Positive kernels for the spin-3/2 chain with XX couplings 1/r⁴

Each site n ∈ ℤ has a spin Sₙ of length 3/2 (ħ = 1), and

H = Σₙ Σᵣ J(r) (SˣₙSˣₙ₊ᵣ + SʸₙSʸₙ₊ᵣ),

with J(r) = 1/r⁴ for every r ≥ 1. Bound the ground-state energy per site, e, with no cut-off on the range.

Bounds are rounded outwards (lower ones down, upper ones up), and each term of a lower bound is rounded down. Gaps and percentages come from the printed numbers.

For a block of ℓ adjacent spins with total spin T, let Q(ℓ) = (Tˣ)² + (Tʸ)² ≥ 0. Summed over positions, it holds each pair at distance r < ℓ with weight 2(ℓ − r), and each [(Sˣₙ)² + (Sʸₙ)²] with weight ℓ. Since J = 1, 1/16, 1/81, 1/256, 1/625, 1/1296, … is convex, the numbers a(ℓ) = [J(ℓ − 1) − 2J(ℓ) + J(ℓ + 1)]/2 are positive: a(4) ≈ 0.00307, a(5) ≈ 0.000739, a(6) ≈ 0.000237, a(7) ≈ 0.0000914, …. Per site, the sum of a(ℓ)Q(ℓ) over ℓ ≥ 4 is ½G(0) [(Sˣₙ)² + (Sʸₙ)²] + Σᵣ G(r) [SˣₙSˣₙ₊ᵣ + SʸₙSʸₙ₊ᵣ], where G equals J for r ≥ 3 and continues inwards along a straight line, G(2) = 431/20736, G(1) = 101/3456 and G(0) = 781/20736. G is called a positive kernel because this operator is nonnegative. Odd blocks have half-integer spin and Q ≥ 1/2, so it is even at least (1/2)[a(5) + a(7) + …] ≥ 0.0004.

Taking that operator out of H leaves J − G = 3355/3456 at r = 1 and 865/20736 at r = 2, and the self-energy −(781/41472) [(Sˣₙ)² + (Sʸₙ)²]. This is the sum of the translates of

K = (3355/6912) (Sˣ₁Sˣ₂ + Sʸ₁Sʸ₂ + Sˣ₂Sˣ₃ + Sʸ₂Sʸ₃) + (865/20736) (Sˣ₁Sˣ₃ + Sʸ₁Sʸ₃) − (781/124416) [(Sˣ₁)² + (Sʸ₁)² + (Sˣ₂)² + (Sʸ₂)² + (Sˣ₃)² + (Sʸ₃)²],

and so at least K's lowest level per site. The sectors of K begin at −2.42743 for total Sᶻ = ±½ (12 states), −2.229 for ±3/2 (10), −1.774 for ±5/2 (6), −1.040 for ±7/2 (3) and −781/27648 ≈ −0.028 for ±9/2 (1). So e ≥ −2.4275 + 0.0004 = −2.4271.

A matrix-product state of bond dimension 24, with blocks of over 49 spins bounded piecewise by Cauchy–Schwarz, gives e ≤ −2.300. It has ⟨Q(4)⟩ = 2.21, ⟨Q(5)⟩ = 4.50, ⟨Q(6)⟩ = 3.12, ⟨Q(7)⟩ = 5.30 and ⟨Q(12)⟩ = 5.77. Its Σ a(ℓ)[⟨Q(ℓ)⟩ − min Q(ℓ)] over 4 ≤ ℓ ≤ 49 is 0.011, which is 9% of the gap from −2.300 down to −2.4271.

Using only blocks with ℓ ≥ 6 gives G(0), …, G(4) ≈ 0.00574, 0.00491, 0.00409, 0.00326, 0.00243, so J − G ≈ 0.9951, 0.0584, 0.0091, 0.0015. Sharing each remaining term unevenly among its copies on five spins gives

K = 0.16 (Sˣ₁Sˣ₂ + Sʸ₁Sʸ₂) + 0.33755 (Sˣ₂Sˣ₃ + Sʸ₂Sʸ₃) + 0.33755 (Sˣ₃Sˣ₄ + Sʸ₃Sʸ₄) + 0.16 (Sˣ₄Sˣ₅ + Sʸ₄Sʸ₅) + 0.04 (Sˣ₁Sˣ₃ + Sʸ₁Sʸ₃) − 0.0216 (Sˣ₂Sˣ₄ + Sʸ₂Sʸ₄) + 0.04 (Sˣ₃Sˣ₅ + Sʸ₃Sʸ₅) + 0.00455 (Sˣ₁Sˣ₄ + Sʸ₁Sʸ₄) + 0.00455 (Sˣ₂Sˣ₅ + Sʸ₂Sʸ₅) + 0.0015 (Sˣ₁Sˣ₅ + Sʸ₁Sʸ₅) + 0.04 [(Sˣ₁)² + (Sʸ₁)²] − 0.04 [(Sˣ₂)² + (Sʸ₂)²] − 0.0029 [(Sˣ₃)² + (Sʸ₃)²] − 0.04 [(Sˣ₄)² + (Sʸ₄)²] + 0.04 [(Sˣ₅)² + (Sʸ₅)²].

The lowest sectors of K begin at −2.34355 for total Sᶻ = ±½, −2.317 for ±3/2, −2.251 for ±5/2 and −2.104 for ±7/2. So e ≥ −2.3436 − 0.0004 (rounding of the couplings) = −2.344, leaving out the odd blocks' gain of about 0.00006.

Below, couplings that fit in a cluster are bounded by minimizing over density matrices with equal left and right marginals. The longer ones are each set to their least value, about −2.803 J(r), or absorbed in a kernel that equals J at those distances. It is the straight line, or an optimized one that may hold any squares of weighted sums of 25 adjacent spins and reweight the odd blocks. A gap is the distance to −2.300 as a fraction of |e| ≈ 2.300.

spins | ΣJ beyond the cluster | bond by bond | gap | straight line | gap | optimized | gap | its time
3 | 0.020 | −2.438 | 6.0% | −2.417 | 5.1% | −2.413 | 4.9% | 0.5 s
4 | 0.0075 | −2.400 | 4.3% | −2.376 | 3.3% | −2.374 | 3.2% | 1 s
5 | 0.0036 | −2.348 | 2.1% | −2.342 | 1.8% | −2.341 | 1.8% | 36 s

Altogether −2.341 ≤ e ≤ −2.300. The lower bound comes from the table's optimized entry for five spins, by a separate certificate that is not printed. On five spins the optimized kernel leaves a gap of 0.041, 1.2 times smaller than the 0.048 from bounding far bonds one by one. The kernels there, and the uncertified means of SˣₙSˣₙ₊ᵣ + SʸₙSʸₙ₊ᵣ, are:

r | J | straight-line G | optimized G | mean with the optimized G | in the trial state
0 | – | 0.0057 | 0.0031 | – | –
1 | 1.0 | 0.0049 | 0.0018 | −2.459 | −2.414
2 | 0.063 | 0.0041 | 0.0011 | 2.235 | 2.129
3 | 0.012 | 0.0033 | 0.0010 | −2.221 | −1.993
4 | 0.0039 | 0.0024 | 0.0012 | 2.376 | 1.901